Lehmann's bounds on two ¹A′ levels of BeHe₂⁶⁺ (isosceles triangle with apex angle 120°, R = 1 bohr)

Two electrons move in the continuum around fixed nuclei: Be and He(2) are each a distance R from He(1), at an angle of 120°, where R = 1. In atomic units Ĥ = h₁ + h₂ + 1/r₁₂, with h = −∇²/2 − 4/r_Be − 2/r_He(1) − 2/r_He(2). Energies omit the nuclear repulsion, 4/1 + 8/1 + 8/1.732 ≈ 16.619. The point group is Cs, with Be at (0.66, 0, 0), He(1) at (−0.28, −0.33, 0) and He(2) at (−1.04, 0.33, 0). In the sector ¹A′ (totally symmetric), the levels are E₀ ≤ E₁ ≤ …, with each multiplet counted once. Enclose the lowest few together.

Energy bounds are rounded outwards (lower ones and ρ down, upper ones up), and certified gaps are rounded up. The height above E₀ and its percentage come from the printed bounds.

The states of h below −1.52 are counted by the eigenvalues above 1 of its Birman–Schwinger kernel. Expanding that in 1950 Sturmians, with a bound on the rest, shows that eigenvalue number 30 is at most 0.986, so there are only 29: 19×a′ + 10×a″. Gaussian orbitals |i⟩ approximate those, and 5×a′ + 2×a″ more allow for correlation. Bounds on their residuals prove h ≥ Σ eᵢ|i⟩⟨i| − 1.52(1 − P), where P projects on all 36. These are the main ones used below, with their radius about the centre of charge, their mean inverse distance from each kind of centre (which shows where they sit) and their e:

orbital | √⟨r²⟩ | ⟨1/r_Be⟩ | ⟨1/r_He(1)⟩ | ⟨1/r_He(2)⟩ | e
1a′ | 0.749 | 3.91 | 1.09 | 0.60 | −11.277
2a′ | 0.833 | 1.13 | 2.14 | 1.31 | −7.501
3a′ | 1.15 | 0.87 | 1.32 | 1.66 | −5.511
4a′ | 1.2 | 1.09 | 0.93 | 1.02 | −4.598
5a′ | 1.6 | 1.11 | 0.68 | 0.51 | −4.051
6a′ | 1.4 | 0.90 | 0.96 | 0.78 | −3.621

Without repulsion a configuration has its bare energy, the sum of its e. A state with an electron outside P is only known to lie above −11.277 − 1.52 = −12.797, a ceiling on every bound from these orbitals. Bazley's projection restores part of the repulsion: by Cauchy–Schwarz, 1/r₁₂ is at least the operator that is (Q r₁₂ Q)⁻¹ on a set Q of configurations and 0 elsewhere, so that replacement lowers every level.

Alone in Q, a configuration is lifted by 1/⟨r₁₂⟩, which is less than its true ⟨1/r₁₂⟩, while the others stay at their bare energies. The lowest few are:

sector | configuration | bare | ⟨r₁₂⟩ | bare + 1/⟨r₁₂⟩ | ⟨1/r₁₂⟩
¹A′ | (1a′)² | −11.277 − 11.277 = −22.554 | 0.5659 | −20.79 | 2.44
¹A′ | 1a′ 2a′ | −11.277 − 7.501 = −18.778 | 1.158 | −17.91 | 1.17
¹A′ | 1a′ 3a′ | −11.277 − 5.511 = −16.788 | 1.440 | −16.09 | 0.912
¹A′ | 1a′ 4a′ | −11.277 − 4.598 = −15.875 | 1.249 | −15.07 | 1.13
¹A′ | 1a′ 5a′ | −11.277 − 4.051 = −15.328 | 1.346 | −14.59 | 1.03
¹A′ | (2a′)² | −7.501 − 7.501 = −15.002 | 0.9504 | −13.95 | 1.42
¹A′ | 1a′ 6a′ | −11.277 − 3.621 = −14.898 | 1.476 | −14.22 | 0.925

That projection supplies a ρ ≤ Eₙ. Take the lowest n Ritz functions ψ of K correlated Gaussians, with upper bounds λ and residuals r = (Ĥ − λ)ψ. If their matrix of (Ĥ − x)(Ĥ − ρ) has k negative eigenvalues, then at least k levels lie between x and ρ, so Eₙ₋ₖ > x. That is Lehmann's bound. Even with half its kinetic energy, h is certified to stay above −22. So with T the electrons' kinetic energy and any s > 0, Ĥ + c ≥ (T + s)/2 for c = 44 + s/2. Dividing the product by Ĥ + c gives a weighted bound, in which (ρ + c)μ takes the place of ‖r‖² when x is near λ, for a certified μ ≥ 2⟨r|(T + s)⁻¹|r⟩. For comparison, "one by one" estimates the gap from applying that to single functions from the top down, each taking as its ρ the better of the result for the level above and Bazley's bound on it.

¹A′ has 24·25/2 (a′⊗a′) + 12·13/2 (a″⊗a″) = 378 configurations. With Q made from the lowest orbitals:

orbitals | size of Q | E₀ ≥ | E₁ ≥ | E₂ ≥
1 | 1 | −20.787 | −18.778 | −16.788
2 | 3 | −20.744 | −17.860 | −16.788
3 | 6 | −20.737 | −17.833 | −16.036
4 | 7 | −20.734 | −17.832 | −16.036
6 | 16 | −20.687 | −17.803 | −16.033
9 | 31 | −20.678 | −17.792 | −16.019
13 | 55 | −20.676 | −17.791 | −16.004
29 | 245 | −20.656 | −17.778 | −15.989
32 | 308 | −20.610 | −17.755 | −15.966
36 | 378 | −20.497 | −17.732 | −15.950

Take n = 2, ρ = −15.95, s = 10 and c = 49. In brackets is each Ritz value's gap to its weighted lower bound, with both rounded outwards:

K | λ₀ | λ₁ | seconds
8 | −20.104 (3.808) | −17.368 (4.653) | 0.1
16 | −20.211 (0.601) | −17.517 (2.601) | 0.2
32 | −20.233 (0.115) | −17.581 (0.532) | 0.8
64 | −20.239 (0.016) | −17.593 (0.092) | 2.5
128 | −20.2402 (0.0024) | −17.595 (0.011) | 7.8
256 | −20.24033 (0.00024) | −17.5954 (0.0012) | 26

At K = 256, the certified gaps compare with the estimates from the matrix's diagonal alone:

level | ‖r‖²/(ρ − λ) | unweighted gap | μ(ρ + c)/(ρ − λ) | weighted gap | one by one
E₀ | 1.79/4.29033 ≈ 0.42 | 0.42 | 3.01×10⁻⁵·33.05/4.29033 ≈ 0.00023 | 0.00024 | 0.00036
E₁ | 1.92/1.6454 ≈ 1.2 | 1.2 | 5.49×10⁻⁵·33.05/1.6454 ≈ 0.0011 | 0.0012 | 0.0011

level | leading configurations (uncertified) | best enclosure | height above E₀
E₀ | (1a′)² 96% | [−20.24057, −20.24033] | —
E₁ | 1a′ 2a′ 94% | [−17.5966, −17.5954] | [2.64373, 2.64517] (±0.027%)